Bottom of the lowest band, from local energies, in a hexagonal lattice with space group P6

A particle in the infinite continuum has H = −∇² + V, where

V = 0.3 C₁ + 0.5 C₂ + 0.2 C₃ − 0.1 C₄
C₁ = cos x + cos y + cos(x − y)
C₂ = cos z
C₃ = [cos x + cos y + cos(x − y)] sin z
C₄ = cos(3x − y) + cos(2x − 3y) + cos(x + 2y)

The coordinates are the phases bᵢ·r of the cell's reciprocal basis, so ∇² = ∂x² + ∂x∂y + ∂y² + 1.5∂z², with energies in units of ħ²b₁²/2m. Reciprocal vectors G = (h, j, l) have integer entries, and |G|² = h² + hj + j² + 1.5l². Bound the least energy E₀, which is measured from V's mean.

Bounds and percentage ranges are rounded outwards (lower limits down, upper ones up). Percentages come from the printed numbers.

Term by term V ≥ −(0.3×3 + 0.5×1 + 0.2×3 + 0.1×3) = −2.3, and subdividing the cell proves V ≥ v = −1.05. To improve on E₀ ≥ −1.05, write H = (∇ + ∇S)†·(∇ + ∇S) + ε, with S real and periodic. Here ε = V + ∇²S − |∇S|² is the local energy of exp(−S). The first term is nonnegative and annihilates exp(−S), so min ε ≤ E₀ ≤ max ε (Barta).

Build S from C₁, C₂, C₃ and C₄. Each symmetrized wave C below has −∇²C = tC, so its coefficient in ∇Cᵢ·∇Cⱼ is that in CᵢCⱼ times (tᵢ + tⱼ − t)/2.

wave | t | size at most
C₁ | 1 | 3
C₂ | 1.5 | 1
C₃ | 2.5 | 3
C₄ | 7 | 3
C₅ = sin z | 1.5 | 1
C₆ = [cos x + cos y + cos(x − y)] cos z | 2.5 | 3
C₇ = cos(2x − y) + cos(x − 2y) + cos(x + y) | 3 | 3
C₈ = cos 2x + cos 2y + cos(2x − 2y) | 4 | 3
C₉ = [cos(2x − y) + cos(x − 2y) + cos(x + y)] sin z | 4.5 | 3
C₁₀ = [cos 2x + cos 2y + cos(2x − 2y)] sin z | 5.5 | 3
C₁₁ = cos 2z | 6 | 1
C₁₂ = cos(3x − 2y) + cos(2x + y) + cos(x − 3y) | 7 | 3
C₁₃ = [cos x + cos y + cos(x − y)] cos 2z | 7 | 3
C₁₄ = [cos x + cos y + cos(x − y)] sin 2z | 7 | 3
C₁₅ = [cos(3x − y) + cos(2x − 3y) + cos(x + 2y)] cos z | 8.5 | 3
C₁₆ = [cos(3x − 2y) + cos(2x + y) + cos(x − 3y)] sin z | 8.5 | 3
C₁₇ = cos 3x + cos 3y + cos(3x − 3y) | 9 | 3
C₁₈ = [cos(2x − y) + cos(x − 2y) + cos(x + y)] cos 2z | 9 | 3
C₁₉ = [cos 2x + cos 2y + cos(2x − 2y)] cos 2z | 10 | 3
C₂₀ = [cos 3x + cos 3y + cos(3x − 3y)] sin z | 10.5 | 3
C₂₁ = cos(4x − 2y) + cos(2x − 4y) + cos(2x + 2y) | 12 | 3
C₂₂ = cos(4x − y) + cos(3x − 4y) + cos(x + 3y) | 13 | 3
C₂₃ = [cos(4x − 2y) + cos(2x − 4y) + cos(2x + 2y)] sin z | 13.5 | 3
C₂₄ = [cos(4x − y) + cos(3x − 4y) + cos(x + 3y)] sin z | 14.5 | 3
C₂₅ = cos(5x − 4y) + cos(4x + y) + cos(x − 5y) | 21 | 3
C₂₆ = cos(6x − 2y) + cos(4x − 6y) + cos(2x + 4y) | 28 | 3

C₁² = 3/2 + C₁ + C₇ + (1/2) C₈, so |∇C₁|² = 3/2 + (1/2) C₁ − (1/2) C₇ − (1/2) C₈
C₁C₂ = C₆, so ∇C₁·∇C₂ = 0
C₁C₃ = (3/2) C₅ + C₃ + C₉ + (1/2) C₁₀, so ∇C₁·∇C₃ = (3/2) C₅ + (1/2) C₃ − (1/2) C₉ − (1/2) C₁₀
C₁C₄ = (1/2) C₇ + (1/2) C₈ + (1/2) C₁₂ + (1/2) C₁₇ + (1/2) C₂₁ + (1/2) C₂₂, so ∇C₁·∇C₄ = (5/4) C₇ + C₈ + (1/4) C₁₂ − (1/4) C₁₇ − C₂₁ − (5/4) C₂₂
C₂² = 1/2 + (1/2) C₁₁, so |∇C₂|² = 3/4 − (3/4) C₁₁
C₂C₃ = (1/2) C₁₄, so ∇C₂·∇C₃ = −(3/4) C₁₄
C₂C₄ = C₁₅, so ∇C₂·∇C₄ = 0
C₃² = 3/4 + (1/2) C₁ + (1/2) C₇ + (1/4) C₈ − (3/4) C₁₁ − (1/2) C₁₃ − (1/2) C₁₈ − (1/4) C₁₉, so |∇C₃|² = 15/8 + C₁ + (1/2) C₇ + (1/8) C₈ + (3/8) C₁₁ + (1/2) C₁₃ + C₁₈ + (5/8) C₁₉
C₃C₄ = (1/2) C₉ + (1/2) C₁₀ + (1/2) C₁₆ + (1/2) C₂₀ + (1/2) C₂₃ + (1/2) C₂₄, so ∇C₃·∇C₄ = (5/4) C₉ + C₁₀ + (1/4) C₁₆ − (1/4) C₂₀ − C₂₃ − (5/4) C₂₄
C₄² = 3/2 + C₄ + C₂₅ + (1/2) C₂₆, so |∇C₄|² = 21/2 + (7/2) C₄ − (7/2) C₂₅ − (7/2) C₂₆

For S = s₁C₁ + s₂C₂ + s₃C₃ + s₄C₄, ε has mean −1.5 s₁² − 0.75 s₂² − 1.875 s₃² − 10.5 s₄², and its terms include C₁ times 0.3 − s₁ − 0.5 s₁² − s₃², C₂ times 0.5 − 1.5 s₂, C₃ times 0.2 − 2.5 s₃ − s₁s₃ and C₄ times −0.1 − 7 s₄ − 3.5 s₄².

The coefficients 0.3, 1/3, 0.08 and −1/70 would make ∇²S cancel V. Tuned for a term-by-term estimate, S = 0.26 C₁ + 0.33 C₂ + 0.072 C₃ − 0.014 C₄ gives
ε = −0.194853 + 0.001016 C₁ + 0.005 C₂ + 0.00128 C₃ − 0.002686 C₄ − 0.05616 C₅ + 0.040308 C₇ + 0.040432 C₈ + 0.02124 C₉ + 0.020736 C₁₀ + 0.079731 C₁₁ + 0.00182 C₁₂ − 0.002592 C₁₃ + 0.03564 C₁₄ + 0.000504 C₁₆ − 0.00182 C₁₇ − 0.005184 C₁₈ − 0.00324 C₁₉ − 0.000504 C₂₀ − 0.00728 C₂₁ − 0.0091 C₂₂ − 0.002016 C₂₃ − 0.00252 C₂₄ + 0.000686 C₂₅ + 0.000686 C₂₆.
The waves add up to at most 0.7448 in size, so E₀ ≥ −0.940.

Tuned for the true minimum, S = 0.19 C₁ + 0.25 C₂ + 0.067 C₃ − 0.015 C₄ gives
ε = −0.111804375 + 0.087461 C₁ + 0.125 C₂ + 0.01977 C₃ + 0.0042125 C₄ − 0.03819 C₅ + 0.0229305 C₇ + 0.023188875 C₈ + 0.0152425 C₉ + 0.01474 C₁₀ + 0.045191625 C₁₁ + 0.001425 C₁₂ − 0.0022445 C₁₃ + 0.025125 C₁₄ + 0.0005025 C₁₆ − 0.001425 C₁₇ − 0.004489 C₁₈ − 0.002805625 C₁₉ − 0.0005025 C₂₀ − 0.0057 C₂₁ − 0.007125 C₂₂ − 0.00201 C₂₃ − 0.0025125 C₂₄ + 0.0007875 C₂₅ + 0.0007875 C₂₆.
Subdivision proves −0.324 ≤ ε ≤ 0.51 everywhere.

Since min ε is concave in S, it can be maximized numerically, and then proved by subdivision. The listed waves join S in order of their terms' sizes in the last ε above. The shortfall is measured from the upper end of −0.1883 ≤ E₀ ≤ −0.1882, which Ritz's method and a Schur complement give in 405 fully symmetric functions (the ground state is positive, so it has that symmetry).

waves in S | rounded coefficients of C₁, C₂, C₃, C₄ | E₀ ≥ | relative shortfall | time
C₁, C₂, C₃ and C₄ | 0.18, 0.26, 0.068, −0.014 | −0.322 | 71% | 91 ms
+ C₈, C₁₄ | 0.18, 0.26, 0.074, −0.014 | −0.304 | 62% | 0.2 s
+ C₇, C₉, C₁₁ | 0.23, 0.30, 0.058, −0.013 | −0.266 | 41% | 0.4 s
+ C₅, C₁₀, C₁₈, C₂₁, C₂₂ | 0.23, 0.31, 0.063, −0.015 | −0.215 | 14% | 0.6 s
+ C₆, C₁₂, C₁₃, C₁₅, C₁₆, C₁₇, C₁₉, C₂₀, C₂₃, C₂₄, C₂₅, C₂₆ | 0.24, 0.31, 0.069, −0.014 | −0.209 | 11% | 1.2 s

Add one wave to C₁, C₂, C₃ and C₄ and optimize again, for six of the 22 others. C₇ with a rounded coefficient of −0.0062 gives E₀ ≥ −0.312 (removing 7.5% of the shortfall), C₈ with 0.0036 gives −0.305 (13%), C₁₀ with 0.0024 gives −0.311 (8.2%) and C₁₁ with 0.012 gives −0.291 (23%). C₉ and C₁₄ each remove little or nothing.

Second-order perturbation theory gives −0.3²×(3/2)/1 − 0.5²×(1/2)/1.5 − 0.2²×(3/4)/2.5 − 0.1²×(3/2)/7 ≈ −0.2325, which is provably too low, by 23% to 24% of |E₀|.